Error bounds on the electron repulsion of hypofluorous acid

Hypofluorous acid, HOF, lies in the yz plane, with z pointing from O to F and H on the +y side. It has O–H = 0.97 Å, O–F = 1.42 Å and ∠HOF = 98°. Ĥ is the Coulomb Hamiltonian of 8 electrons (10 more are frozen) in 8 orbitals: 1a″² 6a′² 7a′² 2a″² of Hartree–Fock (RHF) in cc-pVDZ, and the span of their 4 most occupied MP2 natural virtuals. Its rounded integrals define a finite-basis problem, not the continuum one. Energies are in mEh, with totals counted from E(RHF) = −174.746 Eh. The Fock levels are 1a″ −717 (72% on F), 6a′ −679 (66% on F), 7a′ −599 (53% on F), 2a″ −536 (72% on O), 8a′ 351 (57% on O), 3a″ 1167, 9a′ 1340 and 4a″ 1478. Percentages are uncertified weights of orbitals on atoms and, below, of vectors in excitations i → a of the RHF determinant (only the largest are listed).

ψ is the lowest of 900 ¹A′ states (in Cs), and A is the electron repulsion, Σ1/r_ij over pairs of the 8 active electrons (in Eh). Operators are projected on these states. Enclose ⟨A⟩ in ψ from the means E, a and standard deviations σ, Δ of Ĥ, A in trial states φ: the normalized Møller–Plesset wavefunctions through a given order. A sharp floor under the second level may be used. Bounds are rounded outwards. Widths are taken from the printed bounds; other table entries, intermediate steps and diagnostics use unrounded values.

As an exception, ratios quoted in the text come from the printed numbers. Bounds on sin θ and the margin after ± are rounded up, and the worst-case cos θ down.

On the ¹A′ states, verified factorizations give A₋ = 10.9 ≤ A ≤ A₊ = 21.3. The determinant's Δ² = 1.76² is 22% 2a″ → 4a″, 21% 1a″ → 4a″ and 13% 6a′ → 9a′, and its σ² = 535² is 13% 6a′ 7a′ → 8a′ 9a′, 13% 6a′² → 8a′² and 8.9% 6a′ 2a″ → 8a′ 3a″. The second ¹A′ level (84% 7a′ → 8a′), rounded down, is β = 327. A verified Cholesky factorization of Ĥ − β plus a rank-one term proves that only ψ lies below it (this step needs the whole matrix, and is not timed below).

Write ψ = φ cos θ + χ sin θ, with χ ⊥ φ. Any admixture of levels above β adds to the spread of φ's energy, so (Temple, Eckart) tan θ ≤ σ/(β − E), which for order 1 is 153.0/(327 + 97.6): at worst, sin θ = 0.3391 and cos θ = 0.9407. If B ⪰ 0 has mean b in φ, Cauchy–Schwarz gives ⟨B⟩ ≥ ⟨ψ|B|φ⟩²/b ≥ (b cos θ − Δ sin θ)²/b for a positive bracket (Weinhold). Here a = 15.11 and Δ = 1.596. For B = A − 10.9 the bracket is 4.21×0.9407 − 1.596×0.3391 = 3.42, so ⟨A⟩ ≥ 10.9 + 3.42²/4.21 ≈ 13.6. For B = 21.3 − A the bracket is 6.19×0.9407 − 1.596×0.3391 = 5.28, so ⟨A⟩ ≤ 21.3 − 5.28²/6.19 ≈ 16.8. Without Δ, the bound a ± (A₊ − A₋) sin θ = 15.11 ± 3.53 is 2.2 times as wide.

The same steps for each trial state, with the milliseconds taken to find it, give:
φ | dimension | ms | E | σ | a | Δ | sin θ ≤ | lower | upper
RHF | 1 | <0.1 | 0.0 | 535 | 15.27 | 1.76 | 0.854 | 11.0 | 20.9
order 1 | 81 | 0.7 | −97.6 | 153 | 15.11 | 1.60 | 0.340 | 13.6 | 16.8
order 2 | 611 | 1 | −103.9 | 41.8 | 15.08 | 1.57 | 0.0966 | 14.74 | 15.44
order 3 | 891 | 2 | −104.6 | 16.2 | 15.07 | 1.57 | 0.0375 | 14.95 | 15.20
order 4 | 900 | 2 | −104.7 | 7.12 | 15.07 | 1.57 | 0.0165 | 15.01 | 15.13
order 6 | 900 | 3 | −104.8 | 1.63 | 15.071 | 1.57 | 0.00378 | 15.058 | 15.083
order 8 | 900 | 3 | −104.8 | 0.430 | 15.0704 | 1.57 | 0.000996 | 15.0672 | 15.0736

The RHF value, 15.26749, is first excluded by order 3, and order 8 proves that correlation in this space lowers ⟨A⟩ by 0.1938 to 0.2003 Eh. The width at order 8 is 3.2% of 0.197, the distance from RHF's 15.267 to the uncertified true 15.070.

Diagonalization (uncertified) gives E₀ = −104.77 and ⟨A⟩ = 15.07037, and locates the slack. For some of the trial states, the table compares the bound on sin θ that an exact E₀ would allow with the true value, and then shows what the error χ is made of and how much it changes ⟨A⟩:
φ | E − E₀ | Eckart's √((E − E₀)/(β − E₀)) | true sin θ | χ | unsigned cosine of χ and (A − a)φ | linear term, sin 2θ ⟨χ, Aφ⟩ | ⟨A⟩ − a
order 1 | 7.2 | 0.13 | 0.066 | 50% doubles | 0.21 | −0.045 | −0.043
order 2 | 0.85 | 0.045 | 0.029 | 48% singles | 0.10 | −0.0094 | −0.0092
order 3 | 0.16 | 0.020 | 0.014 | 56% singles | 0.085 | −0.0038 | −0.0038
order 4 | 0.037 | 0.0093 | 0.0072 | 60% singles | 0.054 | −0.0012 | −0.0012
order 6 | 0.0023 | 0.0024 | 0.0019 | 59% singles | 0.031 | −0.00019 | −0.00018

At order 2, the bound on sin θ is 3.3 times the truth: it allows for an error only 432 above E₀, while the root-mean-square excitation is 1430.

With order 8's sin θ ≤ 0.000996, other observables are bounded too:
observable | range | RHF | a | Δ | lower | upper
dipole moment μ_y, Σqy over all charges q, about the centre of nuclear charge (in D) | [0.39, 3.15] | 1.9094 | 1.9130 | 0.494 | 1.9119 | 1.9140
spatial extent, Σr² over the 8 active electrons, about the centre of nuclear charge (in a₀²) | [21.7, 45.9] | 30.073 | 30.099 | 3.65 | 30.092 | 30.107

Varying ∠HOF, with new orbitals, order 8 gives:
∠HOF | β − E | σ | sin θ ≤ | range | a | Δ | lower | upper
90° | 435 | 0.341 | 0.000786 | [11, 21.1] | 15.1076 | 1.53 | 15.1052 | 15.1101
98° | 432 | 0.430 | 0.000996 | [10.9, 21.3] | 15.0704 | 1.57 | 15.0672 | 15.0736
120° | 406 | 0.775 | 0.00191 | [10.7, 21] | 14.914 | 1.61 | 14.907 | 14.921
140° | 364 | 1.19 | 0.00326 | [10.65, 20.26] | 14.784 | 1.59 | 14.773 | 14.795
160° | 315 | 1.62 | 0.00516 | [10.56, 19.51] | 14.673 | 1.57 | 14.656 | 14.689

So ⟨A⟩ falls at each step from 90° to 160°.